A waveguide of width 4 with two bulges

x | 0 | 4 | 6 | 7 | 9 | 11 | 14 | 18 | 20 | 22
ceiling | 4 | 2 | 2 | 2 | 5 | 6 | 6 | 3 | 3 | 1
floor | 0 | 0 | −1 | 0 | 1 | 0 | 1 | 0 | −2 | −3

Two hard walls run straight between these heights, and level beyond them. Bound the eigenvalues λₙ of −∇² below the continuum.

Bounds are rounded outwards (lower ones down, upper ones up), and all levels with the potential V are rounded down. Gaps and percentages come from the printed numbers.

The continuum's edge is π²/16 = 0.6168503. A cross-section of width w costs at least V = π²/w², so the lowest level of −f″ + Vf is a lower bound. Trial states f(x) times the local transverse ground state instead see W = V + (π²(a² + ab + b²)/3 + (a − b)²/4)/w², where a and b are the floor's and ceiling's slopes. So every level of −f″ + Wf is an upper bound (Born–Huang).

x | w | a, b | Ww²
0 to 4 | 4 to 2 | 0, −1/2 | 13π²/12 + 1/16 = 10.75
4 to 6 | 2 to 3 | −1/2, 0 | 13π²/12 + 1/16 = 10.75
6 to 7 | 3 to 2 | 1, 0 | 4π²/3 + 1/4 = 13.41
7 to 9 | 2 to 4 | 1/2, 3/2 | 25π²/12 + 1/4 = 20.81
9 to 11 | 4 to 6 | −1/2, 1/2 | 13π²/12 + 1/4 = 10.94
11 to 14 | 6 to 5 | 1/3, 0 | 28π²/27 + 1/36 = 10.26
14 to 18 | 5 to 3 | −1/4, −3/4 | 61π²/48 + 1/16 = 12.61
18 to 20 | 3 to 5 | −1, 0 | 4π²/3 + 1/4 = 13.41
20 to 22 | 5 to 4 | −1/2, −1 | 19π²/12 + 1/16 = 15.69

At the energy edge − κ², the solution that decays on the left starts with f′/f = κ. By Sturm, a level lies lower exactly if f has a node or ends with f′/f < −κ. In unit steps, integrate with each step's least V at κ = 0.45, and with its largest W at κ = 0.23. The integration carries unrounded values.

to x | w there | least V | f′/f | largest W | f′/f
1 | 7/2 | 0.617 | 0.450 | 0.878 | 0.426
2 | 3 | 0.806 | 0.570 | 1.195 | 0.702
3 | 5/2 | 1.097 | 0.770 | 1.721 | 1.024
4 | 2 | 1.579 | 1.038 | 2.689 | 1.430
5 | 5/2 | 1.579 | 1.074 | 2.689 | 1.456
6 | 3 | 1.097 | 0.868 | 1.721 | 1.114
7 | 2 | 1.097 | 0.834 | 3.352 | 1.646
8 | 3 | 1.097 | 0.828 | 5.203 | 2.146
9 | 4 | 0.617 | 0.573 | 2.312 | 1.368
10 | 5 | 0.395 | 0.351 | 0.684 | 0.640
11 | 6 | 0.274 | 0.149 | 0.438 | 0.305
12 | 17/3 | 0.274 | 0.002 | 0.320 | 0.029
13 | 16/3 | 0.307 | −0.109 | 0.361 | −0.184
14 | 5 | 0.347 | −0.201 | 0.411 | −0.428
15 | 9/2 | 0.395 | −0.276 | 0.622 | −0.640
16 | 4 | 0.487 | −0.280 | 0.788 | −1.068
17 | 7/2 | 0.617 | −0.123 | 1.029 | −9.3
18 | 3 | 0.806 | 0.252 | 1.401 | node
19 | 4 | 0.617 | 0.357 | 1.490 | –
20 | 5 | 0.395 | 0.248 | 0.838 | –
21 | 9/2 | 0.395 | 0.183 | 0.775 | –
22 | 4 | 0.487 | 0.216 | 0.981 | –

The first ends above −0.45 with no node, so no level is below 0.4143. The second has a node, so λ₁ ≤ 0.5640. These and finer steps give these levels, where with V only the first is a bound:

step | levels with V | with W
1 | 0.4217, 0.5747 | 0.5600
1/4 | 0.4497, 0.60788 | 0.5204
1/32 | 0.4589, 0.61404 | 0.5106

Cutting off a lead 1.5 widths down with a Robin wall of coefficient κ leaves a tail that costs at least its threshold minus κ². So λₙ is at least the smaller of that and the cut region's n-th level, which finite elements bound by Lehmann–Goerisch. The same functions, with tails that decay at the rate κ, give upper bounds. Binding is the edge minus the upper bound.

n | κ | lower | upper | binding/edge | gap/binding
1 | 0.3473 | 0.496184 | 0.496186 | 19.6% | 0.0017%

Neumann cuts at x = 0 and 22 leave level 2 at or above 0.7933, so exactly one level lies below the edge. Of the binding energy of λ₁, in steps of 1/32, V gives 131%, and W gives 88%. The stepped V also has one spurious level.